Effective mass along ∇x from the ground state's density, in a square lattice with plane group p4gm

In the infinite continuum, H = −∇² + (∇²√ρ)/√ρ has ground state √ρ, where

ρ = 1 − 0.25 C₁ + 0.25 C₂ − 0.35 C₃
C₁ = sin 2x sin y − sin x sin 2y
C₂ = cos 2x cos 2y
C₃ = cos 3x cos y + cos x cos 3y

For small k along ∇x the lowest band is φ|k|². Bound φ = m/m*, which is also a mean-field condensate's superfluid fraction at this density.

Bounds are rounded outwards (lower ones down, upper ones up). Percentages come from the printed numbers.

For periodic u, the state √ρ exp(iκ(x + u)) has energy κ²J, where J = ⟨ρ|∇(x + u)|²⟩ is a mean over the cell. The best u is exact to order κ², so φ = min J. Subdividing the cell proves 0.23 ≤ ρ ≤ 1.96, so φ ≥ 0.23. By Cauchy–Schwarz, any conserved current also gives a lower bound. A uniform one gives φ ≥ 1/⟨1/ρ⟩ ≥ 0.85, and straight streamlines (Leggett) the mean of each line's harmonic mean, φ ≥ 0.85. At fixed x, ρ averages to 1, so no u(x) improves on φ ≤ 1.

Any u has a residual r = ∇·ρ∇(x + u), and correcting it would lower J by exactly ⟨r (−∇·ρ∇)⁻¹ r⟩. Replacing ρ there by its extremes puts the minimum between J − R/0.23 and J − R/1.96, where R = ⟨r (−∇²)⁻¹ r⟩. These 29 waves are needed, with −∇²f = tf:

wave | t | mean square
f₁ = cos 2x sin y | 5 | 1/4
f₂ = cos x sin 2y | 5 | 1/4
f₃ = sin 2x cos 2y | 8 | 1/4
f₄ = sin 3x cos y | 10 | 1/4
f₅ = sin x cos 3y | 10 | 1/4
f₆ = sin y | 1 | 1/2
f₇ = sin x cos y | 2 | 1/4
f₈ = sin 2x | 4 | 1/2
f₉ = sin 3y | 9 | 1/2
f₁₀ = cos 3x sin 2y | 13 | 1/4
f₁₁ = cos 2x sin 3y | 13 | 1/4
f₁₂ = sin 4x | 16 | 1/2
f₁₃ = cos 4x sin y | 17 | 1/4
f₁₄ = cos x sin 4y | 17 | 1/4
f₁₅ = sin 3x cos 3y | 18 | 1/4
f₁₆ = sin 4x cos 2y | 20 | 1/4
f₁₇ = sin 2x cos 4y | 20 | 1/4
f₁₈ = cos 4x sin 3y | 25 | 1/4
f₁₉ = cos 3x sin 4y | 25 | 1/4
f₂₀ = sin 5y | 25 | 1/2
f₂₁ = sin 5x cos y | 26 | 1/4
f₂₂ = sin x cos 5y | 26 | 1/4
f₂₃ = cos 5x sin 2y | 29 | 1/4
f₂₄ = cos 2x sin 5y | 29 | 1/4
f₂₅ = sin 4x cos 4y | 32 | 1/4
f₂₆ = sin 5x cos 3y | 34 | 1/4
f₂₇ = sin 3x cos 5y | 34 | 1/4
f₂₈ = sin 6x | 36 | 1/2
f₂₉ = sin 6x cos 2y | 40 | 1/4

∇x·∇C₁ = 2 f₁ − f₂, ∇x·∇C₂ = −2 f₃ and ∇x·∇C₃ = −3 f₄ − f₅. So u = 0 has r = −0.5 f₁ + 0.25 f₂ − 0.5 f₃ + 1.05 f₄ + 0.35 f₅ and R = 0.5²×(1/4)/5 + 0.25²×(1/4)/5 + 0.5²×(1/4)/8 + 1.05²×(1/4)/10 + 0.35²×(1/4)/10 ≈ 0.05406, giving 0.764 ≤ φ ≤ 0.973, which gains nothing from below. Next vary u in f₁, f₂, f₃ and f₄.

−∇·(C₁∇f₁) = −(5/4) f₄ − (5/4) f₅ + (1/4) f₇ + 2 f₁₂ + (9/4) f₁₅ − (5/2) f₁₆
−∇·(C₂∇f₁) = (1/4) f₆ + (3/4) f₉ − (7/4) f₁₃ + (11/4) f₁₈
−∇·(C₃∇f₁) = −f₁₀ + (3/2) f₁₄ + (5/2) f₁₉ + 3 f₂₃
−∇·(C₁∇f₂) = (5/4) f₄ − (5/4) f₅ + (1/4) f₇ − (1/2) f₈ − (9/4) f₁₅ + (5/2) f₁₇
−∇·(C₂∇f₂) = (7/4) f₁₄ + (11/4) f₁₉
−∇·(C₃∇f₂) = (1/2) f₆ + f₁₁ + (3/2) f₁₃ + (5/2) f₁₈ + (5/2) f₂₀ + 3 f₂₄
−∇·(C₁∇f₃) = −(1/2) f₆ + (3/2) f₉ + (5/2) f₁₃ − (5/2) f₁₄ − (7/2) f₁₈ + (7/2) f₁₉
−∇·(C₂∇f₃) = 2 f₁₂ + 4 f₂₅
−∇·(C₃∇f₃) = f₄ − f₅ + 3 f₂₁ + 3 f₂₂ + 4 f₂₆ + 4 f₂₇
−∇·(C₁∇f₄) = −(5/4) f₁ + (5/4) f₂ − (9/4) f₁₁ + (11/4) f₁₃ + (15/4) f₁₈ − (17/4) f₂₃
−∇·(C₂∇f₄) = (3/2) f₅ + (1/2) f₇ + (7/2) f₂₁ + (9/2) f₂₆
−∇·(C₃∇f₄) = f₃ + (5/2) f₁₆ + (5/2) f₁₇ + 4 f₂₅ + (9/2) f₂₈ + 5 f₂₉

With coefficients c₁, c₂, c₃ and c₄, J = 1 + 0.25 c₁ − 0.125 c₂ + 0.25 c₃ − 0.525 c₄ + 1.25 c₁² + 0.15625 c₁c₄ + 1.25 c₂² − 0.15625 c₂c₄ + 2 c₃² − 0.175 c₃c₄ + 2.5 c₄². Near its minimum, u = −0.11 f₁ + 0.06 f₂ − 0.06 f₃ + 0.11 f₄ has J ≈ 0.9476 and
r = 0.015625 f₁ − 0.015625 f₂ + 0.0185 f₃ − 0.017875 f₄ + 0.345375 f₅ + 0.024875 f₆ − 0.016875 f₇ − 0.0075 f₈ − 0.001875 f₉ + 0.0385 f₁₀ − 0.040875 f₁₁ − 0.025 f₁₂ + 0.0215 f₁₃ − 0.0465 f₁₄ − 0.095625 f₁₅ + 0.165 f₁₆ + 0.13375 f₁₇ + 0.28375 f₁₈ − 0.19 f₁₉ + 0.0525 f₂₀ − 0.15925 f₂₁ − 0.063 f₂₂ − 0.232375 f₂₃ + 0.063 f₂₄ + 0.214 f₂₅ − 0.20775 f₂₆ − 0.084 f₂₇ + 0.17325 f₂₈ + 0.1925 f₂₉.
Then R ≈ 0.007566 (its largest parts being 39% from f₅, 11% from f₁₈ and 6.2% from f₂₃), so 0.914 ≤ φ ≤ 0.944. The best u has the symmetry of ∇x·∇ρ, and all such waves up to a cutoff give:

symmetrized waves in u | J ≤ | φ ≥ | φ ≤ | width/(1 − φ) | time
9 with t ≤ 10 | 0.945 | 0.924 | 0.942 | 29% | 1 ms
20 with t ≤ 25 | 0.942 | 0.929 | 0.941 | 19% | 1 ms
44 with t ≤ 53 | 0.9387 | 0.9366 | 0.9385 | 3.1% | 1 ms
100 with t ≤ 125 | 0.938035 | 0.937939 | 0.938024 | 0.14% | 5 ms
221 with t ≤ 281 | 0.9380039 | 0.9380006 | 0.9380035 | 0.0047% | 4 ms
417 with t ≤ 530 | 0.93800280 | 0.93800275 | 0.93800280 | 8.1×10⁻⁵% | 21 ms

So 1.06609489 ≤ m*/m ≤ 1.06609496. Second order in ρ − 1 gives 1 − 0.05406, which is provably too high, by about 13% of 1 − φ.

Changing the modulation gives:

ρ | second order | certified φ
1 − 0.125 C₁ + 0.125 C₂ − 0.175 C₃ | 0.9865 | [0.9860, 0.9861]
1 + 0.125 C₁ − 0.125 C₂ + 0.175 C₃ | 0.9865 | [0.9863, 0.9864]
1 + 0.25 C₂ − 0.35 C₃ | 0.9616 | [0.9611, 0.9612]
1 − 0.25 C₁ − 0.35 C₃ | 0.9538 | [0.9463, 0.9464]
1 − 0.25 C₁ + 0.25 C₂ | 0.9766 | [0.9758, 0.9759]